Bottom of the lowest band, from local energies, in a one-dimensional lattice with a centre of inversion

A particle in the infinite continuum has H = −∇² + V, where

V = 3 C₁ − 2 C₂ + 0.5 C₃
C₁ = cos x
C₂ = cos 2x
C₃ = cos 6x

Here x is the position times the lattice's wave number b, and energies are in units of ħ²b²/2m. Bound the least energy E₀, which is measured from V's mean.

Bounds are rounded outwards (lower ones down, upper ones up). Percentages come from the printed numbers.

Term by term V ≥ −(3×1 + 2×1 + 0.5×1) = −5.5, and subdividing the cell proves V ≥ v = −4.64. To improve on E₀ ≥ −4.64, write H = (∇ + ∇S)†·(∇ + ∇S) + ε, with S real and periodic. Here ε = V + ∇²S − |∇S|² is the local energy of exp(−S). The first term is nonnegative and annihilates exp(−S), so min ε ≤ E₀ ≤ max ε (Barta).

Build S from C₁, C₂ and C₃. Each symmetrized wave C below has −∇²C = tC, so its coefficient in ∇Cᵢ·∇Cⱼ is that in CᵢCⱼ times (tᵢ + tⱼ − t)/2.

wave | t | size at most
C₁ | 1 | 1
C₂ | 4 | 1
C₃ | 36 | 1
C₄ = cos 3x | 9 | 1
C₅ = cos 4x | 16 | 1
C₆ = cos 5x | 25 | 1
C₇ = cos 7x | 49 | 1
C₈ = cos 8x | 64 | 1
C₉ = cos 12x | 144 | 1

C₁² = 1/2 + (1/2) C₂, so |∇C₁|² = 1/2 − (1/2) C₂
C₁C₂ = (1/2) C₁ + (1/2) C₄, so ∇C₁·∇C₂ = C₁ − C₄
C₁C₃ = (1/2) C₆ + (1/2) C₇, so ∇C₁·∇C₃ = 3 C₆ − 3 C₇
C₂² = 1/2 + (1/2) C₅, so |∇C₂|² = 2 − 2 C₅
C₂C₃ = (1/2) C₅ + (1/2) C₈, so ∇C₂·∇C₃ = 6 C₅ − 6 C₈
C₃² = 1/2 + (1/2) C₉, so |∇C₃|² = 18 − 18 C₉

For S = s₁C₁ + s₂C₂ + s₃C₃, ε has mean −0.5 s₁² − 2 s₂² − 18 s₃², and its terms include C₁ times 3 − s₁ − 2 s₁s₂, C₂ times −2 − 4 s₂ + 0.5 s₁² and C₃ times 0.5 − 36 s₃.

The coefficients 3, −0.5 and 1/72 would make ∇²S cancel V. Tuned for a term-by-term estimate, S = 2 C₁ + 0.01 C₃ gives
ε = −2.0018 + C₁ + 0.14 C₃ − 0.12 C₆ + 0.12 C₇ + 0.0018 C₉.
The waves add up to at most 1.382 in size, so E₀ ≥ −3.39.

Tuned for the true minimum, S = 2.2 C₁ + 0.06 C₂ + 0.01 C₃ gives
ε = −2.429 + 0.536 C₁ + 0.18 C₂ + 0.14 C₃ + 0.264 C₄ − 0.132 C₆ + 0.132 C₇ + 0.0072 C₈ + 0.0018 C₉.
Subdivision proves −2.946 ≤ ε ≤ −1.2 everywhere.

Since min ε is concave in S, it can be maximized numerically, and then proved by subdivision. The listed waves join S in order of their terms' sizes in the last ε above. The shortfall is measured from the upper end of −2.865518 ≤ E₀ ≤ −2.865517, which Ritz's method and a Schur complement give in 54 fully symmetric functions (the ground state is positive, so it has that symmetry).

waves in S | rounded coefficients of C₁, C₂, C₃ | E₀ ≥ | relative shortfall | time
C₁, C₂ and C₃ | 2.2, 0.06, 0.01 | −2.9216 | 2.0% | 15 ms
+ C₄, C₆ | 2.3, 0.06, 0.005 | −2.8692 | 0.13% | 72 ms
+ C₅, C₇, C₈, C₉ | 2.4, 0.11, 0.01 | −2.86583 | 0.011% | 72 ms

Add one wave to C₁, C₂ and C₃ and optimize again. C₄ with a rounded coefficient of −0.099 gives E₀ ≥ −2.8850 (removing 65% of the shortfall), C₅ with 0.022 gives −2.8767 (80%), C₆ with −0.012 gives −2.8704 (91%), C₇ with 0.0030 gives −2.8874 (61%), C₈ with −0.00090 gives −2.8970 (44%) and C₉ with −6.2×10⁻⁵ gives −2.9173 (7.7%).

Second-order perturbation theory gives −3²×(1/2)/1 − 2²×(1/2)/4 − 0.5²×(1/2)/36 ≈ −5.003, which is provably too low, by about 75% of |E₀|.